He₂³⁺ at a bond length of 25, lowest δu state: bounding the mean distance from a nucleus from both sides by a moment bootstrap

An electron moves around two fixed nuclei on the z axis: A, of charge 2, at z = −12.5, and B, of charge 2, at z = 12.5. Its distances are a from A and b from B. E is the lowest level with angular momentum 2 about the z axis that is odd in z. In atomic units, without the constant Coulomb energy between A and B,
  H = −∇²/2 + V, with V = −2/a − 2/b.
Take it as known from a trial state that E ≤ −0.301491. The trial state's other means are not bounds, however. The task is to bound the mean distance from a nucleus in the exact state, without a basis set.

The configurations are |a − b| ≤ 25 ≤ a + b. Let c = (a² + b² − 625)/(2ab), the cosine of the angle between the directions to A and B. Also z = (a² − b²)/50. The lowest state is unique and has no nodes beyond those that its symmetry forces, so it is χ times a function of a and b that is symmetric in a and b, where χ = (x + iy)²z. As ∇²χ = 0, ∇²(χf) = χΔf, where Δf = ∇²f + 2∇χ·∇f/χ. Then
  |∇a|² = 1, |∇b|² = 1, ∇a·∇b = c, Δa = 25/(az) + 8/a, Δb = 8/b − 25/(bz).
The quantity to bound is the mean of O = a/2 + b/2. In the trial state, which comes from a large variational calculation, this mean is about 15.26 (computed).

Let ψ be the lowest state, ⟨X⟩ the mean of X with weight |ψ|², and g = ∇ ln(ψ/χ). For any function f, ⟨f(H − E)⟩ = 0, which after integrating by parts reads
  ⟨f|g|²/2 + f(V − E) − Δf/4⟩ = 0.
For any vector field Y, integrating by parts gives
  ⟨Y·g + div Y/2⟩ = 0,
where div includes the weight |χ|², so that div(h∇v) = ∇h·∇v + hΔv. Here Y and ∇f must stay bounded near the charges, have no jumps, and grow at most like a power, so that no boundary term is left. The bootstrap keeps a few of these identities, forgets that they come from a wave function, and allows any probability distribution of the configuration and of g that satisfies them. The bound is the most extreme mean of any allowed distribution. An identity that this distribution already satisfies can't improve it alone. One that it violates may not either, if other distributions tie with it. To prove a bound, add the identities with multipliers, so that f and Y become sums. Completing the square in g gives
  ⟨f(V − E) − Δf/4 + div Y/2 − |Y|²/(2f)⟩ ≤ 0, provided that f ≥ 0.
As f ≥ 0, this stays true with E raised to −0.301491. Call the function in these brackets U. Then if O + U ≥ C everywhere, ⟨O⟩ ≥ C, and if O − U ≤ C everywhere, ⟨O⟩ ≤ C. “Proved” means that this was verified rigorously for all configurations by Bernstein subdivision. Proved bounds are rounded outwards. Limits are for ε → 0⁺, and a vanishing probability can still add to a mean that is large there. The distributions are rounded, so they meet even the kept identities only to within about 3% of their terms.

Each round scans a list of 16 simple identities for single additions, taking each f with its matching Y. It also looks for groups, by adding all the identities up to some degree and, if they gain, dropping the least useful in turn. It sets aside additions that gain too little, are numerically doubtful, or would bring more than 6 new identities or 14 in all. Of the rest it keeps the one with the largest estimate of ln(old gap/new gap)/(n + 1), even if another has a better bound. Here n is the number of identities added, and the gap is to the trial state's mean of O. Any other additions shown are picked afterwards, and only if their bounds are worse and don't nearly tie. The tests on the distributions also come afterwards, and play no part in the choice.

First the lower bound. Start with (1) and (2):
  (1) f = 1: ⟨|g|²⟩/2 − 2⟨1/a⟩ − 2⟨1/b⟩ − E = 0.
  (2) Y = ∇a + ∇b: ⟨∇a·g⟩ + ⟨∇b·g⟩ + 25⟨1/(az)⟩/2 − 25⟨1/(bz)⟩/2 + 4⟨1/a⟩ + 4⟨1/b⟩ = 0.
With f = 0.9 and Y = ∇a + ∇b, ⟨O⟩ ≥ 12.9 is proved.

Round 1. Some of the candidate identities:
  (3) f = a + b: ⟨(a + b)|g|²⟩/2 − 25⟨1/(az)⟩/4 + 25⟨1/(bz)⟩/4 − 2⟨1/a⟩ − 2⟨1/b⟩ − 4 − 2⟨a/b⟩ − 2⟨b/a⟩ − E⟨a + b⟩ = 0.
  (4) Y = a∇b + b∇a: ⟨b∇a·g⟩ + ⟨a∇b·g⟩ − 25⟨a/(bz)⟩/2 + 25⟨b/(az)⟩/2 + 4⟨a/b⟩ + 4⟨b/a⟩ + ⟨c⟩ = 0.
  (5) f = a²b + ab²: ⟨(a²b + ab²)|g|²⟩/2 + 25⟨a²/(bz)⟩/4 + 25⟨a/z⟩/2 − 25⟨b²/(az)⟩/4 − 25⟨b/z⟩/2 − 2⟨a²/b⟩ − 9⟨a⟩/2 − 2⟨b²/a⟩ − 9⟨b⟩/2 − 2⟨a²⟩ − 4⟨ab⟩ − ⟨ac⟩ − 2⟨b²⟩ − ⟨bc⟩ − E⟨a²b + ab²⟩ = 0.
  (6) Y = a²b∇b + ab²∇a: ⟨ab²∇a·g⟩ + ⟨a²b∇b·g⟩ − 25⟨a²/z⟩/2 + 25⟨b²/z⟩/2 + 9⟨a²⟩/2 + 9⟨b²⟩/2 + 2⟨abc⟩ = 0.
  (7) Y = a²b∇a + ab²∇b: ⟨a²b∇a·g⟩ + ⟨ab²∇b·g⟩ + 10⟨ab⟩ + ⟨a²c⟩/2 + ⟨b²c⟩/2 = 0.
  (8) f = ab: ⟨ab|g|²⟩/2 + 25⟨a/(bz)⟩/4 − 25⟨b/(az)⟩/4 − 2⟨a/b⟩ − 2⟨b/a⟩ − 2⟨a⟩ − 2⟨b⟩ − ⟨c⟩/2 − E⟨ab⟩ = 0.
  (9) Y = ab∇a + ab∇b: ⟨ab∇a·g⟩ + ⟨ab∇b·g⟩ − 25⟨a/z⟩/2 + 25⟨b/z⟩/2 + ⟨a(9 + c)⟩/2 + ⟨b(9 + c)⟩/2 = 0.
Adding identities to those kept so far would give (computed):
  (3) and (4): ⟨O⟩ ≥ 14.34
  (5), (6) and (7): ⟨O⟩ ≥ 13.13
  (8) and (9): no gain (meaning under about 1% of what is left to gain)
Keep (3) and (4). Leaving one of them out would give, for example (computed):
  (3) alone: no gain
With f = 7.7 + 0.7a + 0.7b and Y = (3.4 + 0.7b)∇a + (3.4 + 0.7a)∇b, ⟨O⟩ ≥ 14.33 is proved.
The allowed distribution with the smallest ⟨O⟩ is about this one (computed), which no wave function has:
  probability 0.58 at a = 27, b = 4 (on the side of B), with g = −0.21∇a − 0.759∇b
  probability 0.42 at a = 20.9, b = 4.1 (between A and B, on the side of B), with g = −0.249∇a − 0.715∇b

Round 2. Some of the candidate identities, tested on this distribution with E = −0.301491:
  (10) f = a³ + b³: ⟨(a³ + b³)|g|²⟩/2 − 75⟨a/z⟩/4 + 75⟨b/z⟩/4 − 15⟨a⟩/2 − 15⟨b⟩/2 − 2⟨a³/b⟩ − 2⟨a²⟩ − 2⟨b³/a⟩ − 2⟨b²⟩ − E⟨a³ + b³⟩ = 0.
    Here the left side is 4990 − 40 + 7 − 180 − 30 − 7580 − 1210 − 6 − 30 + 4620 ≈ 540.
  (11) Y = a³∇b + b³∇a: ⟨b³∇a·g⟩ + ⟨a³∇b·g⟩ − 25⟨a³/(bz)⟩/2 + 25⟨b³/(az)⟩/2 + 4⟨a³/b⟩ + 4⟨b³/a⟩ + 3⟨a²c⟩/2 + 3⟨b²c⟩/2 = 0.
    Here the left side is −10 − 11800 − 3900 + 3 + 15200 + 10 + 80 − 3 ≈ −400.
  (12) Y = a³∇a + b³∇b: ⟨a³∇a·g⟩ + ⟨b³∇b·g⟩ + 25⟨a²/z⟩/2 − 25⟨b²/z⟩/2 + 11⟨a²⟩/2 + 11⟨b²⟩/2 = 0.
    Here the left side is −5420 − 50 + 640 − 20 + 3330 + 90 ≈ −1430.
  (8) as above.
    Here the left side is 28.9 + 3.3 − 0.10 − 12.1 − 0.3 − 48.9 − 8.1 + 0.05 + 29.7 ≈ −7.6.
  (9) as above.
    Here the left side is −23 − 72 − 27 + 5 + 110 + 18 ≈ 11.
  (13) Y = a∇a + b∇b: ⟨a∇a·g⟩ + ⟨b∇b·g⟩ + 9 = 0.
    Here the left side is −5.80 − 2.83 + 9.00 ≈ 0.37.
Adding identities to those kept so far would give (computed):
  (10), (11) and (12): ⟨O⟩ ≥ 14.81
  (8) and (9): no gain
  (13): ⟨O⟩ ≥ 14.49
Keep (10), (11) and (12). Leaving one of them out would give, for example (computed):
  (10) and (11) alone: ⟨O⟩ ≥ 14.74
  (10) and (12) alone: ⟨O⟩ ≥ 14.65
With f = 37.8 − 0.55a − 0.55b + 0.0037a³ + 0.0037b³ and Y = (9 + 0.25b + 0.0003a³ + 0.0025b³)∇a + (9 + 0.25a + 0.0025a³ + 0.0003b³)∇b, ⟨O⟩ ≥ 14.78 is proved.
The allowed distribution with the smallest ⟨O⟩ is about this one (computed), which no wave function has:
  probability 0.79 at a = 25.44, b = 5.27 (on the side of B), with g = −0.19∇a − 0.687∇b
  probability 0.17 at a = 21.65, b = 3.35 (between A and B, on the side of B), with g = −0.21∇a − 0.645∇b
  probability 0.04 at a = 26.1, b = 1.1 (on the axis, on the side of B), with g = −0.16∇a − 0.677∇b

Round 3. Some of the candidate identities, tested on this distribution with E = −0.301491:
  (14) Y = a²∇b + b²∇a: ⟨b²∇a·g⟩ + ⟨a²∇b·g⟩ − 25⟨a²/(bz)⟩/2 + 25⟨b²/(az)⟩/2 + 4⟨a²/b⟩ + 4⟨b²/a⟩ + ⟨ac⟩ + ⟨bc⟩ = 0.
    Here the left side is −6 − 427 − 153 + 1.0 + 582 + 4 + 1 + 0.3 ≈ 2.
  (13) as above.
    Here the left side is −5.66 − 3.29 + 9.00 ≈ 0.05.
Adding identities to those kept so far would give (computed):
  (14): ⟨O⟩ ≥ 14.82
  (13): ⟨O⟩ ≥ 14.96
Keep (13). With f = 164 − 4.13a − 4.13b + 0.0023a³ + 0.0023b³ and Y = (55.7 − 2.4a − 0.1b + 0.00107a³ + 0.0006b³)∇a + (55.7 − 0.1a − 2.4b + 0.0006a³ + 0.00107b³)∇b, ⟨O⟩ ≥ 14.94 is proved.

Round 4. Some of the candidate identities:
  (15) f = a² + b²: ⟨(a² + b²)|g|²⟩/2 − 9 − 2⟨a²/b⟩ − 2⟨a⟩ − 2⟨b²/a⟩ − 2⟨b⟩ − E⟨a² + b²⟩ = 0.
  (16) Y = a²∇a + b²∇b: ⟨a²∇a·g⟩ + ⟨b²∇b·g⟩ + 25⟨a/z⟩/2 − 25⟨b/z⟩/2 + 5⟨a⟩ + 5⟨b⟩ = 0.
Adding identities to those kept so far would give (computed):
  (8) and (9): ⟨O⟩ ≥ 14.985
  (6): no gain
  (15) and (16): ⟨O⟩ ≥ 15.036
  (14): no gain
Keep (15) and (16). Leaving one of them out would give, for example (computed):
  (15) alone: no gain
  (16) alone: ⟨O⟩ ≥ 14.968
With f = 242 − 9.52a − 9.52b + 0.23a² + 0.23b² + 0.0001a³ + 0.0001b³ and Y = (82.46 − 6a − 0.5b + 0.18a² − 0.00167a³ + 0.0016b³)∇a + (82.46 − 0.5a − 6b + 0.18b² + 0.0016a³ − 0.00167b³)∇b, ⟨O⟩ ≥ 15.02 is proved.

Now the upper bound. Start with (1) and (2).
No bound is found with these alone, so the search first adds (3) and (4).
With f = −63 + 4a + 4b and Y = (1.5b − 2.4)∇a + (1.5a − 2.4)∇b, ⟨O⟩ ≤ 16.35 is proved.
The allowed distribution with the largest ⟨O⟩ is about this one (computed), which no wave function has:
  probability 0.7 at a = 30.5, b = 5.5 (on the axis, on the side of B), with g = −0.072∇a − 0.535∇b
  probability 0.3 at a = 21.75, b = 3.25 (between A and B, on the side of B), with g = −0.067∇a − 0.817∇b

Round 1. Some of the candidate identities, tested on this distribution with E = −0.301491:
  (13) as above.
    Here the left side is −8.07 − 3.07 + 9.00 ≈ −2.14.
  (8) as above.
    Here the left side is 27.6 + 2.7 − 0.07 − 11.8 − 0.3 − 55.8 − 9.7 − 0.2 + 41.8 ≈ −5.8.
  (9) as above.
    Here the left side is −55 − 87 − 24 + 4 + 133 + 23 ≈ −6.
  (10) as above.
    Here the left side is 4550 − 40 + 6 − 210 − 40 − 9120 − 1590 − 9 − 50 + 6960 ≈ 460.
  (12) as above.
    Here the left side is −9740 − 80 + 640 − 20 + 4360 + 130 ≈ −4710.
  (11) as above.
    Here the left side is −60 − 14400 − 3800 + 3 + 18200 + 20 + 800 + 30 ≈ 800.
Adding identities to those kept so far would give (computed):
  (13): ⟨O⟩ ≤ 15.97
  (8) and (9): no gain
  (10), (11) and (12): ⟨O⟩ ≤ 15.38
Keep (10), (11) and (12). Leaving one of them out would give, for example (computed):
  (10) and (12) alone: ⟨O⟩ ≤ 15.81
  (10) and (11) alone: ⟨O⟩ ≤ 15.61
With f = −20.8 + 1.45a + 1.45b + 0.00405a³ + 0.00405b³ and Y = (1.08 + 0.4b + 0.00044a³ + 0.0027b³)∇a + (1.08 + 0.4a + 0.0027a³ + 0.00044b³)∇b, ⟨O⟩ ≤ 15.382 is proved.
The allowed distribution with the largest ⟨O⟩ is about this one (computed), which no wave function has:
  probability 0.828 at a = 24.73, b = 5.68 (on the side of B), with g = −0.12∇a − 0.608∇b
  probability 0.13 at a = 30, b = 5 (on the axis, on the side of B), with g = −0.11∇a − 0.615∇b
  probability 0.042 at a = 23.75, b = 1.25 (between A and B, on the side of B), with g = −0.11∇a − 0.671∇b
  probability 18ε³ at a = 1/ε + 25, b = 1/ε (far away, on the axis, on the side of B), with g = −0.388∇a − 0.388∇b
  probability 0.0072ε at a = 25 + ε, b = ε (at B), with g = −0.1∇a − 0.677∇b

Round 2. Some of the candidate identities, tested on this distribution with E = −0.301491:
  (13) as above.
    Here the left side is −5.56 − 3.40 + 9.00 ≈ 0.04.
  (16) as above.
    Here the left side is −153 − 19 + 26 − 6 + 127 + 27 ≈ 2.
Adding identities to those kept so far would give (computed):
  (13): ⟨O⟩ ≤ 15.345
  (16): ⟨O⟩ ≤ 15.338
Keep (16). With f = −39.41 + 1.67a + 1.67b + 0.00465a³ + 0.00465b³ and Y = (−5.76 + 0.15b + 0.03a² − 0.00023a³ + 0.0034b³)∇a + (−5.76 + 0.15a + 0.03b² + 0.0034a³ − 0.00023b³)∇b, ⟨O⟩ ≤ 15.34 is proved.
The allowed distribution with the largest ⟨O⟩ is about this one (computed), which no wave function has:
  probability 0.68 at a = 23.98, b = 4.68 (on the side of B), with g = −0.13∇a − 0.621∇b
  probability 0.21 at a = 28.5, b = 9.2 (on the side of B), with g = −0.13∇a − 0.59∇b
  probability 0.11 at a = 27.3, b = 2.3 (on the axis, on the side of B), with g = −0.12∇a − 0.646∇b

Round 3. Some of the candidate identities, tested on this distribution with E = −0.301491:
  (15) as above.
    Here the left side is 144 − 9 − 275 − 51 − 3 − 11 + 204 ≈ −1.
  (14) as above.
    Here the left side is −9 − 411 − 140 + 1 + 551 + 5 + 4 + 0.9 ≈ 2.
  (8) as above.
    Here the left side is 28.9 + 2.8 − 0.1 − 10.9 − 0.4 − 50.6 − 10.7 − 0.07 + 41.7 ≈ 0.6.
  (9) as above.
    Here the left side is −33 − 88 − 26 + 5 + 116 + 25 ≈ −1.
  (13) as above.
    Here the left side is −5.76 − 3.39 + 9.00 ≈ −0.15.
Adding identities to those kept so far would give (computed):
  (14) and (15): ⟨O⟩ ≤ 15.328
  (8) and (9): ⟨O⟩ ≤ 15.314
  (13): ⟨O⟩ ≤ 15.333
Keep (8) and (9). Leaving one of them out would give, for example (computed):
  (8) alone: ⟨O⟩ ≤ 15.331
  (9) alone: ⟨O⟩ ≤ 15.336
With f = −38.92 + 0.57a + 0.57b + 0.085ab + 0.00492a³ + 0.00492b³ and Y = (−6.58 − 0.43b + 0.02a² + 0.034ab + 0.000009a³ + 0.00343b³)∇a + (−6.58 − 0.43a + 0.034ab + 0.02b² + 0.00343a³ + 0.000009b³)∇b, ⟨O⟩ ≤ 15.317 is proved.
The allowed distribution with the largest ⟨O⟩ is left out, because once rounded it would make an addition that gains look useless.

Round 4. Adding identities to those kept so far would give (computed):
  (6): ⟨O⟩ ≤ 15.311
  (6) and (13): ⟨O⟩ ≤ 15.301
  (14): ⟨O⟩ ≤ 15.312
  (13): ⟨O⟩ ≤ 15.311
Keep (6) and (13). With f = 14.04 − 3.028a − 3.028b + 0.26ab + 0.00614a³ + 0.00614b³ and Y = (4.24 − 0.9a − 1.55b + 0.04a² + 0.065ab − 0.0001a³ + 0.001ab² + 0.0038b³)∇a + (4.24 − 1.55a − 0.9b + 0.065ab + 0.04b² + 0.0038a³ + 0.001a²b − 0.0001b³)∇b, ⟨O⟩ ≤ 15.303 is proved.

Together, 15.02 ≤ ⟨O⟩ ≤ 15.303.